Local energies of the spin-1 XXZ chain with a field along z

Each site n ∈ ℤ has a spin Sₙ of length 1 (ħ = 1), and

H = Σₙ [SˣₙSˣₙ₊₁ + SʸₙSʸₙ₊₁ + 0.25 SᶻₙSᶻₙ₊₁ − 0.5 Sᶻₙ].

Bound the ground-state energy per site, e, by Barta's inequality with Jastrow functions.

Bounds are rounded outwards (lower ones down, upper ones and ⟨H⟩ up). Gaps come from the printed bounds.

Turning S₁, S₃, … by π about z leaves no positive off-diagonal element. The ground state is then nonnegative, so for any ψ > 0, e is an average of the local energy Hψ/ψ per site over configurations, and at least its minimum. For spins of length s and z component m, put ψ = φ Π √binomial(2s, s + m). A step from m to m ± 1 then contributes s ∓ m in place of a square root. In patterns, +, 0 and − are m = 1, 0 and −1.

For φ = 1 the local energy is −0.25 on the repeated pattern +, −1 on 0, 0.75 on −, −1.25 on +0, −2.25 on +−, −19/12 on ++− and −1.75 on +0+−, and a search of all patterns finds nothing lower than −2.25.

For φ = Πₙ u^((Sᶻₙ)²), lowering Sᶻₙ and raising Sᶻₙ₊₁ multiplies φ by u^(−2Sᶻₙ + 2Sᶻₙ₊₁ + 2) (with the values before the move).

pattern | local energy | at u = 5/4
+ | −0.25 | −0.2500
0 | −u² | −1.5625
− | 0.75 | 0.7500
+0 | −1.25 | −1.2500
+− | −0.25 − 2u⁻² | −1.5300
+000 | −0.625 − 0.5u² | −1.4063

Each piece of the local energy depends on at most two consecutive spins, so a configuration is a path through overlapping words, and the lowest is a cycle. The table shows a few, including the lowest from a search of them all, the pattern 0, so e ≥ −1.5625. In units of 1/400, the pieces that depend on a word's last spin and on none later add up to −100 on ++, −400 on +0, −412 on +−, −600 on 0+, −625 on 00, −200 on 0−, −812 on −+, −400 on −0, 300 on −−. With V equal to 0 on +, 0 on 0, −187 on −, adding V(word without its first spin) − V(word without its last) brings each to −625 or more.

For φ = Πₙ u^((Sᶻₙ)²) v^(SᶻₙSᶻₙ₊₁) w^(SᶻₙSᶻₙ₊₂), lowering Sᶻₙ and raising Sᶻₙ₊₁ multiplies φ by u^(−2Sᶻₙ + 2Sᶻₙ₊₁ + 2) v^(−Sᶻₙ₋₁ + Sᶻₙ − Sᶻₙ₊₁ + Sᶻₙ₊₂ − 1) w^(−Sᶻₙ₋₂ + Sᶻₙ₋₁ − Sᶻₙ₊₂ + Sᶻₙ₊₃).

pattern | local energy | at u = 21/22, v = 8/11, w = 21/22
+ | −0.25 | −0.2500
0 | −u²v⁻¹ | −1.2528
− | 0.75 | 0.7500
+0 | −0.25 − vw⁻² | −1.0482
+− | −0.25 − 2u⁻²v³w⁻⁴ | −1.2670
++0− | −0.375 − 0.5u⁻²w² − 0.25v⁻²w⁴ | −1.2674
+000 | −0.625 − 0.25(u²v⁻²w² + u²w⁻²) | −1.2674
+0000 | −0.5 − 0.2(u²v⁻²w + u²v⁻¹ + u²w⁻¹) | −1.27035

With words of six spins, the search finds no cycle below the pattern +0000, so e ≥ −1.2704.

A matrix-product state of bond dimension 32 gives e ≤ −1.204. Each row below optimizes one factor for every product of z components of its type, but for the conserved total, whose factor affects only ⟨H⟩ and is tuned for that. The factors printed above were simplified, so a row of the same type can do better. A gap is the distance to −1.204 as a fraction of |e| ≈ 1.204.

products | factors | e ≥ | gap | some lowest patterns | ⟨H⟩ in ψ | time without ⟨H⟩
one site | 1 | −1.545 | 28% | 0, +− | −1.007 | 0.01 s
pairs, distance ≤ 1 | 2 | −1.294 | 7.5% | 0, +000+−, ++−0+0− | −1.135 | 0.01 s
pairs, distance ≤ 2 | 3 | −1.270 | 5.5% | +−, +0000, ++−0+0000+0− | −1.161 | 0.02 s
pairs, distance ≤ 3 | 4 | −1.266 | 5.1% | ++0−0, ++−+−, +0000 | −1.165 | 0.04 s
pairs, distance ≤ 4 | 5 | −1.254 | 4.2% | ++0−+−, ++−+0−, ++−0+− | not computed | 0.5 s
degree ≤ 4, distance ≤ 2 | 13 | −1.254 | 4.2% | +0000, +0+−+−, +000+− | −1.160 | 0.2 s
degree ≤ 4, distance ≤ 3 | 26 | −1.241 | 3.1% | +++−−, ++00−, ++0−0 | −1.175 | 1 s

So local energies and that state give −1.241 ≤ e ≤ −1.204. The lower bound comes from the optimized factors of the row “degree ≤ 4, distance ≤ 3”, by a separate certificate that is not printed. For comparison, locally translation-invariant density matrices on five spins give e ≥ −1.241 (0.2 s).